15 spin-polarized electrons in a two-dimensional parabolic dot

N = 15 spin-polarized electrons have H = Σ½(pᵢ² + rᵢ²) + ΣV(rᵢⱼ) on ℝ², in oscillator units, with V = 1/r for each of 105 pair distances r. The ratio of the oscillator length to the effective Bohr radius is thus 1. E is the ground-state energy.

Bounds are rounded outwards (lower ones down, upper ones up), and the constants in the tangent and Onsager bounds in the safe direction. Gaps come from the printed numbers.

Filling shells gives 1 × 1 + 2 × 2 + 3 × 3 + 4 × 4 + 5 × 5 = 55 for V = 0, of which 54 is internal. Keeping fractions x of the internal kinetic energy and y of the trap leaves 54√(xy).

Tangent: convexity in r² gives 1/r ≥ 3/(2 × 3.2) − r²/(2 × 3.2³). Over 105 pairs that uses 15 × 1/3.2³ ≤ 0.45777 of the trap, so E ≥ 1 + 54√0.54223 + 157.5/3.2, at least 89.98.

Pairs: give them 0.05 of the kinetic energy and 0.49 of the trap, as 0.1p²/15 + 0.49r²/30 + 1/r each. Its levels are certified to be at least 0.4982 in odd states. So E ≥ 1 + 54√(0.95 × 0.51) + 105 × 0.4982 ≥ 90.89. Giving them everything, as Hall and Post do, yields 79.30.

Onsager: centre a countercharge 15 on the centre of mass, ρ = 0, with surface density ∝ √(4.25² − ρ²). In the plane its potential is at least 11.25π(1 − ρ²/36.125)/4.25, and its self-energy is 67.5π/4.25. Spreading each electron on a sphere of radius 4.25/√45 costs at most √45/4.25. As field energy is positive, ΣV + 0.46041 × ½Σρᵢ² ≥ 1 × (74.843 − 23.677) up to rounding, so E ≥ 1 + 54√0.53959 + 51.166, at least 91.83.

From above, take the closed-shell determinant at internal frequency Ω. By relative quanta q, with 1/r in units of √(πΩ/2):
q | pairs | ⟨1/r⟩ | product
1 | 165/4 | 1/2 | 20.625
3 | 585/16 | 3/8 | 13.711
5 | 165/8 | 5/16 | 6.445
7 | 105/16 | 35/128 | 1.794
The sum is 42.575, so the energy is 1 + 27(Ω + 1/Ω) + 53.360√Ω, and Ω = 0.67 gives E ≤ 103.07.

Relative to the shift 103.07 − 55, the gaps are 27% for the tangent, 25% for pairs and 23% for Onsager, so 91.83 ≤ E ≤ 103.07.

For other N:
N | free | tangent point | tangent bound | radius | Onsager | Ω | upper
7 | 18 | 2.65 | 26.31 | 3.7 | 25.01 | 0.74 | 28.99
14 | 50 | 3.15 | 80.74 | 4.2 | 81.86 | 0.68 | 92.16
16 | 61 | 3.3 | 100.23 | 4.3 | 102.89 | 0.67 | 115.18
30 | 156 | 3.9 | 277.27 | 5 | 300.72 | 0.62 | 328.45